Two qubits with XX coupling, and two modes with anisotropic and transverse coupling

With Pauli matrices X, Y, Z and untruncated oscillators a and b, in units of a's quantum,
H = 0.25(Z₁ + Z₂) + X₁X₂ + a†a + 2b†b + [(0.5X₁ + 0.25iY₁)a† + h.c.] + (0.5X₁ + 0.25X₂)(b + b†).
Bound the ground energy E from below, by sums of squares and by constraints on the ground state's moments.

Bounds are rounded outwards (lower ones down, upper ones up). Gaps and percentages come from the printed numbers, unless stated otherwise.

H is real and commutes with Z₁Z₂(−1)^(a†a + b†b). A Ritz state with up to 8 quanta gives E ≤ −1.43868217, which is S ≈ 0.321 below the uncoupled level at −1.118. Dropping the squares A†A with A = 0.5X₁ + 0.25iY₁ + a and 2A†A with A = 0.25X₁ + 0.125X₂ + b leaves −0.46875 + 0.5Z₁ + 0.25Z₂ + 0.875X₁X₂, so E ≥ −1.6212, a gap of 0.57 S.

Any other squares A†A may be dropped too, if what remains acts on the qubits alone. Letting A combine a, a†, b, b† and qubit operators of the same symmetry gives −1.4628, closing 87% of that gap. Further terms in A, the best pair first, with the runners-up in brackets:
Z₁Z₂a and Z₁Z₂a†: −1.4417, 98% closed (in their place, the pair with Y₁Y₂a would reach about −1.4429 and that with Z₁a −1.4467).
Z₁Z₂b and Z₁Z₂b†: −1.4410, 99% closed (in their place, the pair with Z₁b would reach about −1.4411 and that with Y₁Y₂b −1.4412).

Pruned and rounded, such a certificate is H = R + Σ Qᵢⱼvᵢ†vⱼ, with Q positive semidefinite and given by its lower triangle:
v = (X₁, iY₁, X₂, Z₁X₂, a, a†, b, b†),
Q = [0.419; −0.125, 0.311; 0.063, −0.009, 0.033; −0.093, 0.253, 0, 0.212; 0.425, 0.131, −0.004, 0.098, 0.949; 0.075, −0.119, 0.004, −0.098, 0, 0.051; 0.486, −0.038, 0.249, 0.031, −0.014, 0.015, 1.993; 0.014, −0.038, 0.001, −0.031, −0.015, 0.014, 0, 0.007].
Expanding reproduces H's terms with oscillators, for example:
X₁a: 0.425 + 0.075 = 0.5
iY₁a: −0.131 − 0.119 = −0.25
X₁b: 0.486 + 0.014 = 0.5
X₂b: 0.249 + 0.001 = 0.25
a†a: 0.949 + 0.051 = 1
b†b: 1.993 + 0.007 = 2
X₂a: −0.004 + 0.004 = 0
iY₁b: 0.038 − 0.038 = 0
Z₁X₂a: 0.098 − 0.098 = 0
Z₁X₂b: 0.031 − 0.031 = 0
What remains is R = −1.033 + 0.25Z₂ + 0.368X₁X₂, whose lowest eigenvalue gives E ≥ −1.478. This short version closes 78% of the first gap.

Allowing every A that is linear in the oscillators is the same as minimizing ⟨H⟩ over moments of degree 2 with all ⟨A†A⟩ ≥ 0, and gives −1.43899. An eigenstate also has ⟨[H, O]⟩ = 0, which that optimum violates. Of the most violated cases, these four gain most, with shares from unrounded bounds:
[H, iY₂b] = −0.25Z₂ − 0.5iX₁Y₂ + 0.5X₂b − 2iY₂b − 2X₁Z₂b − 0.5(Z₂b² + Z₂b†b) has the mean −0.011. Imposed alone, it closes 11% of what is left.
[H, X₁Z₂b] = −0.5Z₂ − 0.25iX₁Y₂ − 2iY₂b − 2X₁Z₂b + 0.5iY₁Z₂b − 0.5(Z₁Z₂ab − Z₁Z₂a†b) − 0.5i(X₁Y₂b² + X₁Y₂b†b) has the mean −0.012. Imposed alone, it closes 10% of what is left.
[H, Z₁X₂b] = −0.25Z₁ − 0.5iY₁X₂ − 2iY₁b − 2Z₁X₂b + 0.5iZ₁Y₂b + 0.5(X₁X₂ab − X₁X₂a†b) − i(Y₁X₂ab + Y₁X₂a†b + Y₁X₂b² + Y₁X₂b†b) has the mean 0.012. Imposed alone, it closes 7.9% of what is left.
[H, iY₁b] = −0.5Z₁ − 0.25iY₁X₂ + 0.5X₁b − 2iY₁b − 2Z₁X₂b − Z₁ab − Z₁a†b − Z₁b² − Z₁b†b has the mean 0.012. Imposed alone, it closes 7.5% of what is left.
A ground state has ⟨O†[H, O]⟩ ≥ 0 as well, since O cannot lower its energy. The cases that limit the fourth moments are
O = a²: ⟨X₁a†²a + 0.5iY₁a†²a + 2a†²a²⟩ ≤ 0.
O = ab: ⟨0.5(X₁a†b†a + X₁a†b†b) + 0.25X₂a†b†a + 0.25iY₁a†b†b + 3a†b†ab⟩ ≤ 0.
O = b²: ⟨X₁b†²b + 0.5X₂b†²b + 4b†²b²⟩ ≤ 0.

In the table O runs over the products whose commutator fits the degree, and ⟨Oᵢ†[H, Oⱼ]⟩ is a positive matrix.
constraints | moments | lower bound | gap/S | time
degree 2: squares | 65 | −1.43899 | 9.6e-4 | 20 ms
and [H, O] | 65 | −1.43886 | 5.5e-4 | 20 ms
and O†[H, O] | 65 | −1.43881 | 4.0e-4 | 60 ms
degree 4: squares alone | 291 | −1.43899 | 9.6e-4 | 0.2 s
and O†[H, O] for O = a², ab, b² | 291 | −1.43868232 | 4.7e-7 | 0.2 s
and [H, O] | 291 | −1.43868221 | 1.2e-7 | 0.3 s
and O†[H, O] | 291 | −1.43868218* | 3.1e-8 | 1 s
*Proved, but the solver was too inaccurate to tell whether these constraints give more.
Squares of degree 4 alone gain nothing, as their quartic terms cannot cancel. The solver's residuals are bounded with the ground state's ‖aᵏψ‖ ≤ 0.75ᵏ and ‖bᵏψ‖ ≤ 0.375ᵏ, which follow from taking those powers for O. Maximizing ⟨H⟩ under the last row's constraints gives E ≤ −1.4386821 with no trial state.

With ⟨H⟩ held below the Ritz bound, the sixth row encloses these moments of the equal mixture of ground states:
moment | first row's optimum (uncertified) | proved
⟨Z₁⟩ | −0.346 | [−0.3461, −0.3460]
⟨Z₂⟩ | −0.515 | [−0.5124, −0.5123]
⟨X₁X₂⟩ | −0.853 | [−0.8544, −0.8543]
⟨X₁a⟩ | −0.457 | [−0.4559, −0.4558]
⟨iY₁a⟩ | 0.162 | [0.1618, 0.1619]
⟨X₁b⟩ | −0.121 | [−0.1196, −0.1195]
⟨X₂b⟩ | 0.092 | [0.0930, 0.0931]
⟨a²⟩ | 0.188 | [0.1874, 0.1875]
⟨a†a⟩ | 0.211 | [0.2107, 0.2108]